Levels of the one-dimensional well sech²(x) − sech⁴(x), from integrals of the potential

On the whole line, H = −d²/dx² − g v(x), with v = sech²(x) − sech⁴(x). Write its levels as −κ², with κ₁ > κ₂ > …. Bound κ₁ for g = 0.4, 1.2, 3.2, 6, 10 and 30, using only integrals of v and its derivatives. Relative errors are in brackets.

Bounds are rounded outwards (lower ones down, upper ones up). Percentages come from the printed numbers.

The Faddeev–Zakharov trace identities say that Σκ = I₁ + m₀, Σκ³ = I₃ − 3m₂, Σκ⁵ = I₅ + 5m₄ and Σκ⁷ = I₇ − 7m₆. The I are the Korteweg–de Vries integrals below, and mₙ = −∫₀^∞ kⁿ ln|t(k)| dk/π, where t is the transmission amplitude. Since |t| ≤ 1, the mₙ are moments of a positive measure, and dropping them gives bounds that alternate in direction.

Here v′ = 2(2 sech²(x) − 1) tanh(x) sech²(x) and v″ = 2(−1 + 3 tanh²(x) + 2 sech²(x) − 10 sech²(x) tanh²(x)) sech²(x). Over the whole line, and enclosed in interval arithmetic,
∫v = 2/3 ≈ 0.6666667
∫v² = 4/35 ≈ 0.1142857
∫v³ = 16/693 ≈ 0.023088023
∫v⁴ = 32/6435 ≈ 0.004972805
∫v′² = 16/63 ≈ 0.2539683
∫vv′² = 1472/45045 ≈ 0.032678433
∫v″² = 9536/3465 ≈ 2.7520924

I₁ = (1/4)∫gv ≈ 0.1666667g
I₃ = (3/16)∫g²v² ≈ 0.02142857g²
I₅ = (5/32)∫(g³v³ − g²v′²/2) ≈ 0.003607504g³ − 0.01984127g²
I₇ = (35/256)∫(g⁴v⁴ − 2g³vv′² + g²v″²/5) ≈ 0.0006798757g⁴ − 0.008935509g³ + 0.07525253g²

For g ≤ 3.2 there is exactly one level: I₁ > 0 requires one, a wall at x = 0 removes at most one, and a validated node count finds none on either side of it. So κ₁ lies above I₁ and I₅^(1/5) (if I₅ > 0), and below I₃^(1/3) and I₇^(1/7). Cauchy–Schwarz does better: m₂² ≤ m₀m₄ raises the lower bound, and m₄² ≤ m₂m₆ lowers the upper one. Errors are measured from the middle of the node count's interval.
- g = 0.4: the four integrals are about 0.0666667, 0.00342857, −0.00294372 and 0.0114859. So κ₁ is above 0.066 (42%), and below 0.151 (33%) and 0.529 (367%). Cauchy–Schwarz leaves 0.068 (40%) to 0.141 (25%), and node counting gives 0.1132 < κ₁ < 0.1133.
- g = 1.2: the four integrals are about 0.200000, 0.0308571, −0.0223377 and 0.0943329. So κ₁ is above 0.200 (28%), and below 0.314 (14%) and 0.714 (158%). Cauchy–Schwarz leaves 0.211 (24%) to 0.295 (6.7%), and node counting gives 0.2765 < κ₁ < 0.2766.
- g = 3.2: the four integrals are about 0.533333, 0.219429, −0.0849639 and 0.549077. So κ₁ is above 0.533 (3.8%), and below 0.604 (9.0%) and 0.918 (66%). Cauchy–Schwarz leaves 0.5464 (1.4%) to 0.571 (3.0%), and node counting gives 0.55431 < κ₁ < 0.55432.

With any number of levels, κ₁³ ≤ I₃, κ₁⁷ ≤ I₇ and κ₁² ≥ I₅/I₃. If κ₁³ has to exceed I₃/2, then κ₁⁵ + (I₃ − κ₁³)^(5/3) ≥ I₅ is stronger.
- g = 6: the four integrals are about 1.00000, 0.771429, 0.0649351 and 1.66014. So κ₁ is below 0.918 (11%) and 1.076 (30%), and above 0.290 (65%). As I₁ exceeds the best upper bound, there are at least two levels. Node counting gives 0.8299 < κ₁ < 0.8300, and numerically κ ≈ 0.8299 and 0.3876, whose cubes make up 82% of I₃.
- g = 10: the four integrals are about 1.66667, 2.14286, 1.62338 and 5.38850. So κ₁ is below 1.29 (14%) and 1.28 (13%), and above 0.87 (23%). As I₁ exceeds the best upper bound, there are at least two levels. Node counting gives 1.133 < κ₁ < 1.134, and numerically κ ≈ 1.133 and 0.7911, whose cubes make up 91% of I₃.
- g = 30: the four integrals are about 5.00000, 19.2857, 79.5455 and 377.168. So κ₁ is below 2.69 (24%) and 2.34 (8.2%), and above 2.03 (6.1%). As I₁ exceeds twice the best upper bound, there are at least three levels. Node counting gives 2.162 < κ₁ < 2.163, and numerically κ ≈ 2.162, 2.026, 0.7607 and 0.2873, whose cubes make up 98% of I₃.